Bound states of a tree with six attractive vertices and three leads

The wires are AC, AD, CE, DF, EG, GH, HK of length 1; AB, GI, HJ of length 2. Half-infinite leads start at B, E and F. A continuous ψ has the energy ∫ψ′² + Σαψ(vertex)², with α = −2 at B, D and F; α = −1 at C, J and K; α = 0 at A, E, G, H and I. Count the levels λ = −κ² below the continuum, and bound them.

Bounds on λ and κ are rounded outwards (lower ones down, upper ones up), and for the supersolution κ coth κℓ is rounded down and κ/sinh κℓ up. Percentages and factors come from the printed bounds, and are rounded up.

For given vertex values, named after the vertices, the least energy is approached with ψ linear on the wires and nearly constant on the leads:

5A²/2 − 3B²/2 + C² + 2E² − F² + 5G²/2 + 5H²/2 + I²/2 − J²/2 − AB − 2AC − 2AD − 2CE − 2DF − 2EG − 2GH − GI − HJ − 2HK
= −(3/2)(B + A/3)² − (F + D)² + (D − A)² + (5/3)(A − 3C/5)² + (2/5)(C − 5E/2)² − (1/2)(E + 2G)² + (1/2)(I − G)² + 4(G − H/4)² − (1/2)(J + H)² + (11/4)(H − 4K/11)² − (4/11)K².

With five negative squares, there are exactly five negative levels.

Cutting every wire at its midpoint lowers all levels, and forcing ψ = 0 at a vertex's neighbours raises the lowest. Either way, each attractive vertex is left at the centre of a star, whose κ solves one equation.

vertex | cut star | pinned star
B | κ[1 + tanh(κ)] = 2, κ ≤ 1.109 | κ[1 + coth(2κ)] = 2, κ ≥ 0.98
C | κ[2 tanh(κ/2)] = 1, κ ≤ 1.044 | unbound: Σ1/ℓ = 2 ≥ 1
D | κ[2 tanh(κ/2)] = 2, κ ≤ 1.544 | unbound: Σ1/ℓ = 2 ≥ 2
F | κ[1 + tanh(κ/2)] = 2, κ ≤ 1.279 | κ[1 + coth(κ)] = 2, κ ≥ 0.796
J | κ[tanh(κ)] = 1, κ ≤ 1.2 | κ[coth(2κ)] = 1, κ ≥ 0.957
K | κ[tanh(κ/2)] = 1, κ ≤ 1.544 | unbound: Σ1/ℓ = 1 ≥ 1

So −2.39 ≤ λ₁ ≤ −0.960.

For given vertex values, the least energy plus κ²∫ψ² is a quadratic form. Its matrix Q has the diagonal α + κ×(leads) + Σκ coth κℓ and the off-diagonals −κ/sinh κℓ. At κ = 1.27, (κ coth κℓ, κ/sinh κℓ) is (1.487, 0.775) for ℓ = 1; (1.285, 0.202) for ℓ = 2. Rounded down and applied to (10, 4, 5, 48, 2, 50, 1, 1, 1, 1, 2), Q gives

A: 4.259×10 − 0.202×4 − 0.775×(5 + 48) = 0.707
B: 0.555×4 − 0.202×10 = 0.2
C: 1.974×5 − 0.775×(10 + 2) = 0.57
D: 0.974×48 − 0.775×(10 + 50) = 0.252
E: 4.244×2 − 0.775×(5 + 1) = 3.838
F: 0.757×50 − 0.775×48 = 0.65
G: 4.259×1 − 0.775×(2 + 1) − 0.202×1 = 1.732
H: 4.259×1 − 0.775×(1 + 2) − 0.202×1 = 1.732
I: 1.285×1 − 0.202×1 = 1.083
J: 0.285×1 − 0.202×1 = 0.083
K: 0.487×2 − 0.775×1 = 0.199

Such a positive vector with no negative row (a supersolution) makes Q positive semidefinite, so λ₁ ≥ −1.6129. In general Q has one negative pivot for each level below −κ². Take the pivots from A to K.

At κ = 1.264 they are 4.25, 0.534, 1.82, 0.811, 3.90, 0.0033, 4.05, 4.10, 1.27, 0.270, 0.331, and at 1.263 the negative one is F's −0.00051, so −1.5977 ≤ λ₁ ≤ −1.5951.
At κ = 1.021 they are 3.71, 0.057, 1.39, 0.344, 3.09, −1.78, 3.48, 3.50, 1.03, 0.035, 0.00070, and at 1.02 the negative ones are F's −1.8 and K's −0.0040, so −1.0425 ≤ λ₂ ≤ −1.0404.
At κ = 0.992 they are 3.65, 0.0010, −2.66, 3.21, 3.30, 0.034, 3.16, 3.42, 1.00, 0.0076, −0.544, and at 0.991 the negative ones are B's −0.00090, F's −0.13 and K's −0.61, so −0.9841 ≤ λ₃ ≤ −0.9820.
At κ = 0.807 they are 3.29, −0.353, 1.19, 0.153, 2.36, −5.68, 2.97, 3.02, 0.833, −0.164, 0.00045, and at 0.806 the negative ones are B's −0.36, F's −5.7, J's −0.16 and K's −0.00049, so −0.6513 ≤ λ₄ ≤ −0.6496.
At κ = 0.226 they are 2.57, −1.33, 0.677, −0.511, 1.34, 0.402, 0.439, 0.328, −3.64, −0.466, 0.018, and at 0.225 the negative ones are B's −1.3, D's −0.51, I's −6.2, J's −0.47 and K's −0.0025, so −0.05108 ≤ λ₅ ≤ −0.05062.

Against those upper bounds, κ² of the deepest cut stars overstates the binding energies by at most 50%, a factor of 2.3, 67%, a factor of 2.3 and a factor of 25, and the supersolution, with κ set just above the numerical ground state's, overstates the first by at most 1.2%.

With R the inverse of the zero-energy form's matrix, changing one α by −1/Rᵥᵥ makes that form singular, and a level passes through zero.

vertex | α | Rᵥᵥ | the count becomes
A | 0 | −3/4 | 4 for α ≥ 4/3
B | −2 | −3/4 | 4 for α ≥ −2/3
C | −1 | −15/4 | 4 for α ≥ −11/15 ≈ −0.733
D | −2 | 1/4 | 6 for α < −6
E | 0 | −1 | 4 for α ≥ 1
F | −2 | −3/4 | 4 for α ≥ −2/3
G | 0 | 1/4 | 6 for α < −4
H | 0 | 0 | 5 for every α
I | 0 | 9/4 | 6 for α < −4/9 ≈ −0.444
J | −1 | −2 | 4 for α ≥ −1/2
K | −1 | −11/4 | 4 for α ≥ −7/11 ≈ −0.636